Proving the ground-state spin of a seven-site cluster with 11 bonds as a site energy varies

The seven sites have one orbital each, and the 11 bonds are 1–2–3–4–5, 6–7, 1–3, 1–5, 1–6, 1–7, 3–7 and 4–6. The Hamiltonian is H = −t Σ hᵢⱼ + U Σ nᵢ↑nᵢ↓, where hᵢⱼ = Σσ (c†ᵢσ cⱼσ + h.c.) hops along a bond. Here t = 1 and U = 4, so energies are in units of t.

Let H(λ) be this Hamiltonian with the energy of site 7 lowered by λ. E(S) is the finite model's lowest energy with four electrons and total spin S. Which spin is lowest at each point of 0 ≤ λ ≤ 5?

Lower bounds are rounded down, intervals where the spin is proved are rounded inwards, and those that contain a crossing outwards. Percentages come from the printed intervals.

Values on a grid prove nothing in between, but each E is a minimum of functions linear in λ, and so is concave. It therefore lies above the chord through any two lower bounds, between their points, and below the straight line ⟨H(λ)⟩ of any one trial state, whose slope is that state's occupation of the shifted sites, with a minus sign. The lower bounds below come from verified Cholesky factorizations (the numbers of multiplets are 196 for S = 0 and 210 for S = 1; 0.5 s in all), and the lines from the lowest state at each point, rounded upwards.

λ | E(0) ≥ | line above E(0) | E(1) ≥ | line above E(1) | other spins ≥
0 | −7.0997 | −7.0996 − 0.4665λ | −7.0710 | −7.0709 − 0.58λ | −4.7974
0.25 | −7.2230 | −7.0928 − 0.5202λ | −7.2228 | −7.0641 − 0.6344λ | −4.9194
0.4 | −7.3036 | −7.0817 − 0.5544λ | −7.3204 | −7.0536 − 0.6665λ | −4.9998
1 | −7.6789 | −6.9816 − 0.6972λ | −7.7569 | −6.9713 − 0.7855λ | −5.3731
2 | −8.4851 | −6.6748 − 0.9051λ | −8.6238 | −6.7449 − 0.9393λ | −6.1394
3 | −9.4912 | −6.0931 − 1.1326λ | −9.6242 | −6.4468 − 1.0591λ | −7.0102
3.8 | −10.4943 | −5.3162 − 1.3626λ | −10.5096 | −6.1166 − 1.156λ | −7.7452
4 | −10.7716 | −5.1322 − 1.4098λ | −10.7434 | −6.0135 − 1.1824λ | −7.9323
5 | −12.2883 | −4.2145 − 1.6147λ | −11.9985 | −5.3341 − 1.3328λ | −8.8812

The lines above E(0) from λ = 4 and 5 meet at λ ≈ 4.4788, at a height of −11.4464. The nearest rival chord, under E(1), is at −11.3443 there and clears both ends too, so S = 0 on that whole interval. Between λ = 0 and 0.25, the chord under E(1) minus the line −7.0996 − 0.4665λ above E(0) goes from 0.0286 to −0.006575, which gives S = 0 from 0 up to 0.203. Between λ = 3.8 and 4, the chord under E(0) minus the line −6.1166 − 1.156λ above E(1) goes from 0.0151 to −0.0310, which gives S = 1 from 3.8 up to 3.865. The points were chosen one at a time, each near the middle of a long stretch that was still open. Using every interval's chords and the lines from its two ends, they decide this much:

point added | proved | share of the range left open
0 and 5 | S = 0 on (0, 0.05) and (4.54, 5) | 90%
2 | S = 0 on (0, 0.09) and (4.41, 5); S = 1 on (1.44, 2.42) | 67%
3 | S = 0 on (0, 0.09) and (4.33, 5); S = 1 on (1.44, 3.39) | 46%
1 | S = 0 on (0, 0.13) and (4.33, 5); S = 1 on (0.63, 3.39) | 29%
4 | S = 0 on (0, 0.13) and (3.91, 5); S = 1 on (0.63, 3.7) | 14%
0.4 | S = 0 on (0, 0.18) and (3.91, 5); S = 1 on (0.3, 3.7) | 6.6%
3.8 | S = 0 on (0, 0.18) and (3.89, 5); S = 1 on (0.3, 3.86) | 3.0%
0.25 | S = 0 on (0, 0.25) and (3.881, 5); S = 1 on (0.254, 3.865) | 0.40%

The singlet and the triplet cross somewhere in 0.250 ≤ λ ≤ 0.254. At λ = 0.25 their lines' slopes are −0.5202 and −0.6344, so raising λ favours the triplet. The triplet and the singlet cross somewhere in 3.865 ≤ λ ≤ 3.881. At λ = 3.8 their lines' slopes are −1.156 and −1.3626, so raising λ favours the singlet.